A relativistic kinetic energy with a quadratic-plus-quartic potential in two dimensions

(a) A particle in two dimensions has H = √(p² + M²) + V with M = 2 and V = r⁴/4 − r²/4 (ħ = c = 1). Enclose its lowest energy E₀ with angular momentum ℓ = 3.
(b) As in (a), with V = r⁴/2 − r²/4.
(c) As in (a), with V = r⁴ − r²/4.

Bounds are rounded outwards (lower ones down, upper ones up). Gaps and percentages come from the rounded numbers as printed.

(a) Writing ψ = r³e^(3iθ)f(r) makes f a radial function in 8 dimensions, on which |p| acts as it does there. As e^(−t|p|) preserves positivity, Barta's |p| ≥ (|p|φ)/φ holds for φ > 0. On the Poisson kernel b(b² + r²)^(−9/2), and on its integral over b, |p| acts as −∂/∂b. By Cauchy–Schwarz, √(p² + M²) ≥ k|p| + M√(1 − k²) for 0 ≤ k ≤ 1.

φ = (9/4 + r²)^(−7/2) gives |p| ≥ (21/2)/(9/4 + r²). With k = 4/5 and U = V + (4/5)((21/2)/(9/4 + r²)),
  (4r² + 9)(U − 29/12) = r⁶ + 5r⁴/4 − 143r²/12 + 237/20 = r²(r² − 3/2)² + (17/4)(r² − 5/3)² + 2/45 ≥ 0
so E₀ ≥ 29/12 + 6/5 = 217/60 > 3.61.

φ = (9/4 + r²)^(−9/2) gives |p| ≥ (12 − 2r²/3)/(9/4 + r²). With k = 4/5 and U = V + (4/5)((12 − 2r²/3)/(9/4 + r²)),
  (4r² + 9)(U − 99/40) = r⁶ + 5r⁴/4 − 857r²/60 + 129/8 = (r² − 2)²(r² + 5/4) + 4(r² − 5/3)² + r²/20 + 1/72 ≥ 0
so E₀ ≥ 99/40 + 6/5 = 147/40 > 3.67.

Upper bound. The state f = e^(−a²r²/2) has ⟨H⟩ ≤ √(4a² + 4) + 5/a⁴ − 1/a², by concavity of the root. That is least near a = 1.55, and a = 3/2 gives E₀ ≤ √13 + 80/81 − 4/9 = 44/81 + √13 < 4.15.

So 3.67 ≤ E₀ ≤ 4.15, a gap of 23% of the height above M + min V (2.13). Numerically (uncertified) E₀ ≈ 4.071. On the same scale the lower bounds 3.61 and 3.67 miss it by 22% and 19%, and the upper by 3.7%.

(b) φ = (1 + r²)^(−7/2) gives |p| ≥ 7/(1 + r²). With k = 4/5 and U = V + (4/5)(7/(1 + r²)),
  (r² + 1)(U − 59/20) = r⁶/2 + r⁴/4 − 16r²/5 + 53/20 = (r² − 4/3)²(r²/2 + 521/420) + (12/35)(r² − 41/36)² ≥ 0
so E₀ ≥ 59/20 + 6/5 = 83/20 = 4.15.

φ = (9/4 + r²)^(−9/2) gives |p| ≥ (12 − 2r²/3)/(9/4 + r²). With k = 4/5 and U = V + (4/5)((12 − 2r²/3)/(9/4 + r²)),
  (4r² + 9)(U − 239/80) = 2r⁶ + 7r⁴/2 − 49r²/3 + 921/80 = (r² − 7/6)²(2r² + 49/6) + 857/2160 ≥ 0
so E₀ ≥ 239/80 + 6/5 = 67/16 > 4.18.

Upper bound. The state f = e^(−a²r²/2) has ⟨H⟩ ≤ √(4a² + 4) + 10/a⁴ − 1/a², by concavity of the root. That is least near a = 1.80, and a = 7/4 gives E₀ ≤ √65/2 + 2560/2401 − 16/49 < 4.78.

So 4.18 ≤ E₀ ≤ 4.78, a gap of 22% of the height above M + min V (2.71). Numerically (uncertified) E₀ ≈ 4.678. On the same scale the lower bounds 4.15 and 4.18 miss it by 19% and 18%, and the upper by 3.8%.

(c) φ = (1 + r²)^(−7/2) gives |p| ≥ 7/(1 + r²). With k = 12/13 and U = V + (12/13)(7/(1 + r²)),
  (r² + 1)(U − 159/40) = r⁶ + 3r⁴/4 − 169r²/40 + 1293/520 = r²(r² − 1)² + (11/4)(r² − 19/20)² + 97/20800 ≥ 0
so E₀ ≥ 159/40 + 10/13 = 2467/520 > 4.74.

φ = (25/16 + r²)^(−9/2) gives |p| ≥ (10 − 4r²/5)/(25/16 + r²). With k = 12/13 and U = V + (12/13)((10 − 4r²/5)/(25/16 + r²)),
  (16r² + 25)(U − 81/20) = 16r⁶ + 21r⁴ − 4309r²/52 + 2415/52 = 16r²(r² − 1)² + 53(r² − 97/104)² + 3643/10816 ≥ 0
so E₀ ≥ 81/20 + 10/13 = 1253/260 > 4.81.

Upper bound. The state f = e^(−a²r²/2) has ⟨H⟩ ≤ √(4a² + 4) + 20/a⁴ − 1/a², by concavity of the root. That is least near a = 2.09, and a = 2 gives E₀ ≤ 2√5 + 5/4 − 1/4 = 1 + 2√5 < 5.48.

So 4.81 ≤ E₀ ≤ 5.48, a gap of 20% of the height above M + min V (3.37). Numerically (uncertified) E₀ ≈ 5.350. On the same scale the lower bounds 4.74 and 4.81 miss it by 18% and 16%, and the upper by 3.9%.